The order of the levels of a model metal cluster of 20 electrons with a flat centre

In the continuum in three dimensions, H = −½∇² + V(r) in atomic units, with V(r) = −0.22/(1 + e^((r − 11)/0.8)). The parameters are round model values. A level's label starts with its number of radial nodes plus one. In what order do the bound levels come, as 20 spin-½ particles fill them, and how short a proof does each step have?

Bounds are rounded outwards (lower ones down, upper ones up), and each staircase's heights away from the curve that it bounds, sometimes with an extra margin. Gaps between levels come from the printed numbers.

At a fixed energy ε, the reduced radial function obeys w″ = Qw, with Q = ℓ(ℓ + 1)/r² + 2(V − ε). By Sturm's theorem its zeros count the sector's levels below ε, and raising Q can only remove zeros. So a staircase above Q can prove that one level is below ε, and a staircase below Q that the next is above. The table lists consecutive levels from a validated integration, with the running number of states. It then gives the gap to the next level, between the middles of their intervals and relative to the lower one's binding energy, a separating ε, and the fewest steps found for the two staircases, with at most 60 each and round radii.

level | E between | states | gap | ε | steps
1s | −0.1839 and −0.1838 | 2 | 19% | −0.173 | 3 + 2
1p | −0.1481 and −0.1480 | 8 | 29% | −0.13 | 9 + 4
1d | −0.1050 and −0.1049 | 18 | 15% | −0.097 | 21 + 8
2s | −0.08912 and −0.08911 | 20 | 37% | −0.079 | 7 + 5
1f | −0.05581 and −0.05580 | 34 | 38% | −0.045 | 17 + 24
2p | −0.03482 and −0.03481 | 40 | 93% | −0.02 | 17 + 8
1g | −0.002585 and −0.002584 | 58 | – | – | –
In this model the 20 particles close the 2s shell, at least 0.0333 below 1f.

Three of these pairs of staircases are written out below. On a step of height ±k², let a be k times its length. Then y = w′/w becomes k(y + k tanh a)/(k + y tanh a) for +k², and k(y − k tan a)/(k + y tan a) for −k². w starts at zero, and the last step adds a zero if it's entered with y < −k. A wall is an infinitely high step, which starts w at zero or ends the count. Each row gives the radius where a step ends, its height (proved in interval arithmetic), a, the new y and the zeros so far. The proof itself uses unrounded a and y.

For 1d < −0.097, Q = 6/r² + 0.194 − 0.44/(1 + e^(1.25(r − 11))), and a staircase above Q must give at least one zero:
r | height | a | y | zeros
1.75 | wall | – | ∞ | 0
2.75 | 1.714 | 1.309 | 1.515 | 0
3.5 | 0.548 | 0.5552 | 0.9292 | 0
4.1 | 0.244 | 0.2964 | 0.6950 | 0
4.6 | 0.112 | 0.1673 | 0.5583 | 0
5.1 | 0.038 | 0.09747 | 0.4516 | 0
5.6 | −0.015 | 0.06124 | 0.3622 | 0
6 | −0.054 | 0.09295 | 0.2973 | 0
6.4 | −0.078 | 0.1117 | 0.2376 | 0
6.9 | −0.098 | 0.1565 | 0.1681 | 0
7.3 | −0.117 | 0.1368 | 0.1133 | 0
7.8 | −0.129 | 0.1796 | 0.04550 | 0
8.9 | −0.139 | 0.4101 | −0.1107 | 0
9.3 | −0.129 | 0.1437 | −0.1703 | 0
9.7 | −0.109 | 0.1321 | −0.2299 | 0
10 | −0.087 | 0.08849 | −0.2751 | 0
10.5 | −0.038 | 0.09747 | −0.3412 | 0
11 | 0.024 | 0.07746 | −0.3968 | 0
11.5 | 0.086 | 0.1466 | −0.4409 | 0
12 | 0.138 | 0.1857 | −0.4766 | 0
∞ | 0.218 | – | k ≈ 0.4669 | 1

For 2s > −0.097, Q = 0.194 − 0.44/(1 + e^(1.25r − 13.75)), and a staircase below Q must give at most one zero:
r | height | a | y | zeros
8.9 | −0.247 | 4.423 | 0.1479 | 1
9.8 | −0.217 | 0.4192 | −0.05234 | 1
10.5 | −0.166 | 0.2852 | −0.1785 | 1
11 | −0.093 | 0.1525 | −0.2477 | 1
11.5 | −0.027 | 0.08216 | −0.2982 | 1
12.5 | 0.04 | 0.2000 | −0.3666 | 1
23.5 | 0.135 | 4.042 | 0.2022 | 1
∞ | 0.193 | – | k ≈ 0.4393 | 1

For 2s < −0.079, Q = 0.158 − 0.44/(1 + e^(1.25r − 13.75)), and a staircase above Q must give at least two zeros:
r | height | a | y | zeros
6.1 | −0.281 | 3.234 | 5.747 | 1
8.9 | −0.252 | 1.406 | 0.03927 | 1
9.8 | −0.201 | 0.4035 | −0.1466 | 1
10.5 | −0.128 | 0.2504 | −0.2661 | 1
11 | −0.061 | 0.1235 | −0.3425 | 1
12 | 0.061 | 0.2470 | −0.4256 | 1
∞ | 0.159 | – | k ≈ 0.3987 | 2

For 1f > −0.079, Q = 12/r² + 0.158 − 0.44/(1 + e^(1.25(r − 11))), and a staircase below Q must give no zeros:
r | height | a | y | zeros
5.1 | 0.179 | 2.158 | 0.4345 | 0
6.7 | −0.013 | 0.1824 | 0.2428 | 0
10.5 | −0.101 | 1.208 | −0.1972 | 0
12 | −0.02 | 0.2121 | −0.3253 | 0
∞ | 0.143 | – | k ≈ 0.3782 | 0

For 2p < −0.02, Q = 2/r² + 0.04 − 0.44/(1 + e^(1.25(r − 11))), and a staircase above Q must give at least two zeros:
r | height | a | y | zeros
0.71 | wall | – | ∞ | 0
1.3 | 3.568 | 1.114 | 2.345 | 0
1.8 | 0.784 | 0.4427 | 1.291 | 0
2.3 | 0.218 | 0.2335 | 0.8556 | 0
2.8 | −0.021 | 0.07246 | 0.5916 | 0
3.3 | −0.144 | 0.1897 | 0.3992 | 0
3.9 | −0.216 | 0.2789 | 0.2136 | 0
4.5 | −0.268 | 0.3106 | 0.04187 | 0
5.3 | −0.301 | 0.4389 | −0.2082 | 0
9.3 | −0.328 | 2.291 | 0.3144 | 1
10 | −0.281 | 0.3711 | 0.08785 | 1
10.5 | −0.228 | 0.2387 | −0.02715 | 1
11 | −0.163 | 0.2019 | −0.1113 | 1
11.5 | −0.098 | 0.1565 | −0.1703 | 1
12 | −0.044 | 0.1049 | −0.2103 | 1
13 | 0.019 | 0.1378 | −0.2420 | 1
∞ | 0.047 | – | k ≈ 0.2168 | 2

For 1g > −0.02, Q = 20/r² + 0.04 − 0.44/(1 + e^(1.25(r − 11))), and a staircase below Q must give no zeros:
r | height | a | y | zeros
5.4 | 0.286 | 2.888 | 0.5381 | 0
6.7 | 0.047 | 0.2818 | 0.3554 | 0
7.7 | −0.056 | 0.2366 | 0.2190 | 0
10.5 | −0.122 | 0.9780 | −0.1551 | 0
11 | −0.066 | 0.1285 | −0.2042 | 0
12 | −0.015 | 0.1225 | −0.2759 | 0
22 | 0.08 | 2.828 | 0.1581 | 0
∞ | 0.039 | – | k ≈ 0.1975 | 0